Two-sided bounds on the π ionization energies of 9H-purine

9H-Purine, C₅H₄N₄, has the SMILES c1ncc2nc[nH]c2n1, whose order numbers its heavy atoms. It is held planar, with these (y, z) in Å: C1 (0.58, −2.10), N2 (−0.76, −2.17), C3 (−1.45, −1.03), C4 (−0.78, 0.20), N5 (−1.19, 1.52), C6 (−0.07, 2.20), N7 (1.07, 1.42), C8 (0.64, 0.11), N9 (1.36, −1.01). Hydrogens lie on the outer bisectors, with C–H = 1.09 Å and N–H = 1.01 Å. Ĥ is the Coulomb Hamiltonian of 8 of its 10 valence π electrons (54 electrons in all are frozen) in 8 orbitals: π₂² π₃² π₄² π₅² of Hartree–Fock (RHF) in cc-pVDZ, and the 4 virtual π combinations closest to the STO-3G space. Its rounded integrals define a finite-basis problem, not the continuum one. Energies are in eV, with totals counted from E(RHF) = −409.502 Eh. The Fock levels are π₂ −14.68 (24% on N2), π₃ −12.65 (26% on N5), π₄ −10.46, π₅ −8.96 (23% on C4), π₆ 4.66 (33% on C3), π₇ 6.03 (30% on C8), π₈ 7.88 (33% on C6) and π₉ 11.93 (23% on C4). Percentages are uncertified weights of orbitals on atoms and, below, of vectors in excitations i → a of the RHF determinant (only the largest are listed).

ψ is the lowest of 1764 ¹A′ states (in Cs). Bound the vertical ionization energies I₁ ≤ I₂ ≤ …, counted within each symmetry, to ²A″ states of C₅H₄N₄⁺ in the same orbitals, with trial spaces of up to n + 1 holes and n particles (1h, 2h1p, …) and sharp floors under higher levels. Bounds are rounded outwards. Widths are taken from the printed bounds; other table entries, intermediate steps and diagnostics use unrounded values.

As exceptions, the intervals for I + ε and comparisons between bounds come from the printed numbers. In the tables, the Ritz value θ₁ is an upper bound, and so is rounded up.

A converged Temple bound fixes ψ's energy at −2.0825. Counted from there, Ritz values θ_j are upper bounds on I_j. Let W be the Gram matrix of their residuals, with W₁₁ = σ₁². Let β_m be level m + 1, rounded down after an untimed diagonalization and proved by a Cholesky factorization, so that I_(m+1) ≥ β_m. If θ_m < β_m, the eigenvalues of the m×m matrix θ_j δ_jk − W_jk/√((β_m − θ_j)(β_m − θ_k)) are lower bounds on I₁ to I_m (Lehmann; Temple for m = 1).

²A″ has 2352 states, beginning with 90% π₅ hole, 86% π₄ hole, 83% π₃ hole and 70% π₂ hole, and β₁ = 10.03, β₂ = 12.11 and β₃ = 13.36. The bare π₅ hole has θ = 8.961 + 2.083, and 20% of its variance is from 2h1p terms; its largest part is 5.3% π₄ π₅² → π₆ π₇. At 3h2p, θ₁ = 9.216, θ₂ = 10.203, W₁₁ = 4.414, W₂₂ = 6.246 and |W₁₂| = 0.03425. Temple gives I₁ ≥ 9.216 − 4.414/(10.03 − 9.216) ≈ 3.79. For m = 2 the diagonal is 9.216 − 4.414/2.894 = 7.69 and 10.203 − 6.246/1.907 = 6.93, and the coupling 0.03425/√(2.894×1.907) = 0.0146, so I₁ ≥ 6.92 and I₂ ≥ 7.69.
space | size | ms | θ₁ | σ₁ | I₁ ≥ (m = 1) | I₁ ≥ (m = 2) | I₁ ≥ (m = 3) | I₂ without β₁ | I₃ without β₂
1h | 4 | 12 | 11.05 | 6.43 | – | – | – | ≤ 12.55 | ≤ 14.74
2h1p | 68 | 12 | 10.48 | 5.73 | – | −47.07 | – | [−9.62, 11.52] | ≤ 13.72
3h2p | 412 | 20 | 9.22 | 2.10 | 3.79 | 6.92 | 6.17 | [8.15, 10.21] | [8.24, 12.30]
4h3p | 1176 | 170 | 9.15 | 1.39 | 6.97 | 8.47 | 8.68 | [9.31, 10.09] | [10.08, 12.17]
5h4p | 1940 | 700 | 9.103 | 0.299 | 9.005 | 9.072 | 9.081 | [9.988, 10.036] | [11.99, 12.12]
6h5p | 2284 | 1100 | 9.1013 | 0.137 | 9.0810 | 9.0950 | 9.0968 | [10.0248, 10.0331] | [12.086, 12.111]
At 4h3p, m = 3 is 4.6 times as tight as Temple.

The best bounds, including those from β, compare with Koopmans' theorem (ε is the Fock level, as rounded) as follows, for the distinct tabulated levels enclosed to within 2 eV:
state | largest part | I | width/I | Koopmans' −ε | I + ε
1 ²A″ | 90% π₅ hole | [9.0968, 9.1013] | 0.049% | 8.96 | [0.1368, 0.1413]
2 ²A″ | 86% π₄ hole | [10.03, 10.0331] | 0.031% | 10.46 | [−0.4300, −0.4269]
3 ²A″ | 83% π₃ hole | [12.11, 12.111] | 0.0083% | 12.65 | [−0.540, −0.539]